A one-dimensional cluster ABC with contact forces

The real line holds one particle A of mass 1, one particle B of mass 4 and a fixed centre C. H = Σpᵢ²/2mᵢ + Σgᵢⱼδ(xᵢ − xⱼ) over three pairs (ħ = 1), where g(AB) = −2, g(AC) = −1 and g(BC) = −1. Is ABC stable, and where is the bottom E of its spectrum?

Decimal bounds, including those on the margin of stability, are rounded outwards (lower ones down, upper ones up). Percentages come from the printed bounds.

A pair of reduced mass μ has the cusp exp(−κ|x|), with κ = −μg: κ(AB) = 2 × 4/5 = 8/5, κ(AC) = 1 × 1 = 1 and κ(BC) = 1 × 4 = 4. So AB is bound at −½ × 8/5 × 2 = −8/5, AC is bound at −½ × 1 × 1 = −1/2 and BC is bound at −½ × 4 × 1 = −2.

Share each particle's kinetic energy equally among its attractive pairs (two for A, two for B), which then have reduced masses μ(AB) = 8/5, μ(AC) = 2 and μ(BC) = 8. That gives E ≥ −Σμg²/2 = −41/5 = −8.2000.

Barta: E is at least the least Hψ/ψ of any positive ψ. The product ψ of the three cusps cancels every δ, and decays in each gap at the rate a = Σκ of the pairs spanning it. With vᵢ = −∂ᵢ ln ψ/mᵢ, the three orderings up to reflection have
ordering | a | v | Hψ/ψ = −Σ½mv² | probability
ABC | 13/5, 5 | −13/5, −3/5, 0 | −169/50 − 18/25 = −41/10 | 14/33
ACB | 13/5, 28/5 | −13/5, 0, 7/5 | −169/50 − 98/25 = −73/10 | 25/66
BAC | 28/5, 5 | −7/5, 3/5, 0 | −98/25 − 9/50 = −41/10 | 13/66
The least value, in ACB, proves E ≥ −73/10 = −7.3000. The probabilities go as 1/Πa, and averaging gives E ≤ −1753/330 ≤ −5.3121.

The v need not be a gradient. Squaring ∂ᵢ + mᵢvᵢ proves E ≥ −max Σ½mv² whenever the separation speeds of two neighbours, before and after their exchange, add up to at least −2g: 4 for AB, 2 for AC and 2 for BC. The centre C keeps v = 0. The optimum rounds to this, with v reversed and negated in mirror images.
ordering | v | Σ½mv²
ABC | −2.9, −0.79, 0 | 5.4532
ACB | −2.24, 0, 1.21 | 5.437
BAC | −1.65, 0.24, 0 | 5.4738
In ACB, for instance, AC has 2.24 − 0.24 = 2 with CAB and CB has 1.21 + 0.79 = 2 with ABC. Hence E ≥ −5.4738.

For an upper bound, let the rate in a gap depend freely on the two groups that it separates: a = 2.5 for A–BC, 5.6 for B–AC and 5.5 for C–AB.
ordering | probability | v | Σ½mv² | contacts Σga
ABC | 0.4118 | −2.5, −0.75, 0 | 4.250 | −5 − 5.5 = −10.5
ACB | 0.4044 | −2.5, 0, 1.4 | 7.045 | −2.5 − 5.6 = −8.1
BAC | 0.1838 | −1.4, 0.1, 0 | 3.925 | −11.2 − 5.5 = −16.7
The unrounded entries give E ≤ −5.3485, and sums of 3, 8 and 24 such functions give −5.3636, −5.3893 and −5.3969 (0.70 s).

Against E ≤ −5.3969, relative gaps are 52% for shared kinetic energy, 35% for Barta and 0.97% for the unrounded v, whose bound is −5.4491 (8 ms). Uncertified, the optimum's multipliers (and the trial state) give probability 0.464 (0.431) to ACB, 0.372 (0.390) to ABC and 0.164 (0.179) to BAC, while ⟨δ⟩ is 2.16 (2.12) for AB, 2.08 (2.05) for AC and 4.50 (4.50) for BC.

Thresholds are −2 for A + BC, −8/5 for C + AB and −1/2 for B + AC. So ABC is stable, by at least 3.3969 and at most 3.4491, against A + BC.